A relativistic kinetic energy with a quadratic-plus-quartic potential in three dimensions

(a) A particle in three dimensions has H = √(p² + M²) + V with M = 0 and V = r⁴/4 + r²/2 (ħ = c = 1). Enclose its lowest energy E₀ with angular momentum ℓ = 2.
(b) As in (a), with V = r⁴/4 + r².
(c) As in (a), with V = r⁴/4 + 9r².

Bounds are rounded outwards (lower ones down, upper ones up), and Kato's constant is rounded down. Gaps and percentages come from the rounded numbers as printed.

(a) Writing ψ = r²Yf(r), with Y a spherical harmonic, makes f a radial function in 7 dimensions, on which |p| acts as it does there. As e^(−t|p|) preserves positivity, Barta's |p| ≥ (|p|φ)/φ holds for φ > 0. On the Poisson kernel b(b² + r²)^(−4), and on its integral over b, |p| acts as −∂/∂b.

Kato's inequality has the constant 8/π > 5/2 here, so |p| ≥ (5/2)/r. With U = V + (5/2)/r,
  r(U − 16/5) = r⁵/4 + r³/2 − 16r/5 + 5/2 = r(r − 1)²(r²/4 + r/2 + 5/4) + 2(r − 89/80)² + 79/3200 ≥ 0
so E₀ ≥ 16/5 = 3.2.

φ = (1 + r²)^(−3) gives |p| ≥ 6/(1 + r²). With U = V + 6/(1 + r²),
  (r² + 1)(U − 11/3) = r⁶/4 + 3r⁴/4 − 19r²/6 + 7/3 = (r² − 4/3)²(r²/4 + 59/48) + (3/16)(r² − 8/9)² ≥ 0
so E₀ ≥ 11/3 > 3.66.

φ = (9/4 + r²)^(−4) gives |p| ≥ (21/2 − 2r²/3)/(9/4 + r²). With U = V + (21/2 − 2r²/3)/(9/4 + r²),
  (4r² + 9)(U − 15/4) = r⁶ + 17r⁴/4 − 79r²/6 + 33/4 = r²(r² − 1)² + (25/4)(r² − 17/15)² + 2/9 ≥ 0
so E₀ ≥ 15/4 = 3.75.

Upper bound. The state f = e^(−a²r²/2) has ⟨H⟩ = 16a/(5√π) + 63/(16a⁴) + 7/(4a²). That is least near a = 1.70, and a = 5/3 gives E₀ ≤ 16/(3√π) + 5103/10000 + 63/100 < 4.15.

So 3.75 ≤ E₀ ≤ 4.15, a gap of 9.6% of the height above M + min V (4.15). Numerically (uncertified) E₀ ≈ 4.145. On the same scale the lower bounds 3.20, 3.66 and 3.75 miss it by 23%, 12% and 9.5%, and the upper by 0.12%.

(b) Kato's inequality has the constant 8/π > 5/2 here, so |p| ≥ (5/2)/r. With U = V + (5/2)/r,
  r(U − 149/40) = r⁵/4 + r³ − 149r/40 + 5/2 = r(r − 1)²(r²/4 + r/2 + 7/4) + 3(r − 73/80)² + 13/6400 ≥ 0
so E₀ ≥ 149/40 > 3.72.

φ = (1 + r²)^(−3) gives |p| ≥ 6/(1 + r²). With U = V + 6/(1 + r²),
  (r² + 1)(U − 17/4) = r⁶/4 + 5r⁴/4 − 13r²/4 + 7/4 = (r² − 1)²(r²/4 + 7/4) ≥ 0
so E₀ ≥ 17/4 = 4.25.

φ = (16/9 + r²)^(−4) gives |p| ≥ (28/3 − 3r²/4)/(16/9 + r²). With U = V + (28/3 − 3r²/4)/(16/9 + r²),
  (9r² + 16)(U − 13/3) = 9r⁶/4 + 13r⁴ − 119r²/4 + 44/3 = (r² − 1)²(9r²/4 + 4) + (27/2)(r² − 8/9)² ≥ 0
so E₀ ≥ 13/3 > 4.33.

Upper bound. The state f = e^(−a²r²/2) has ⟨H⟩ = 16a/(5√π) + 63/(16a⁴) + 7/(2a²). That is least near a = 1.86, and a = 2 gives E₀ ≤ 32/(5√π) + 63/256 + 7/8 < 4.74.

So 4.33 ≤ E₀ ≤ 4.74, a gap of 8.7% of the height above M + min V (4.70). Numerically (uncertified) E₀ ≈ 4.698. On the same scale the lower bounds 3.72, 4.25 and 4.33 miss it by 21%, 9.5% and 7.8%, and the upper by 0.89%.

(c) Kato's inequality has the constant 8/π > 5/2 here, so |p| ≥ (5/2)/r. With U = V + (5/2)/r,
  r(U − 29/4) = r⁵/4 + 9r³ − 29r/4 + 5/2 = (r − 1/2)²(r³/4 + r²/4 + 147r/16 + 439/128) + (729/128)(r − 29/54)² ≥ 0
so E₀ ≥ 29/4 = 7.25.

φ = (1/4 + r²)^(−3) gives |p| ≥ 3/(1/4 + r²). With U = V + 3/(1/4 + r²),
  (4r² + 1)(U − 49/6) = r⁶ + 145r⁴/4 − 71r²/3 + 23/6 = (r² − 1/3)²(r² + 109/6) + (75/4)(r² − 14/45)² ≥ 0
so E₀ ≥ 49/6 > 8.16.

φ = (4/9 + r²)^(−4) gives |p| ≥ (14/3 − 3r²/2)/(4/9 + r²). With U = V + (14/3 − 3r²/2)/(4/9 + r²),
  (9r² + 4)(U − 251/30) = 9r⁶/4 + 82r⁴ − 264r²/5 + 128/15 = (3267/40)(r² − 32/99)² + 9r⁶/4 + 13r⁴/40 ≥ 0
so E₀ ≥ 251/30 > 8.36.

Upper bound. The state f = e^(−a²r²/2) has ⟨H⟩ = 16a/(5√π) + 63/(16a⁴) + 63/(2a²). That is least near a = 3.29, and a = 3 gives E₀ ≤ 48/(5√π) + 7/144 + 7/2 < 8.97.

So 8.36 ≤ E₀ ≤ 8.97, a gap of 6.9% of the height above M + min V (8.87). Numerically (uncertified) E₀ ≈ 8.872. On the same scale the lower bounds 7.25, 8.16 and 8.36 miss it by 18%, 8.0% and 5.8%, and the upper by 1.1%.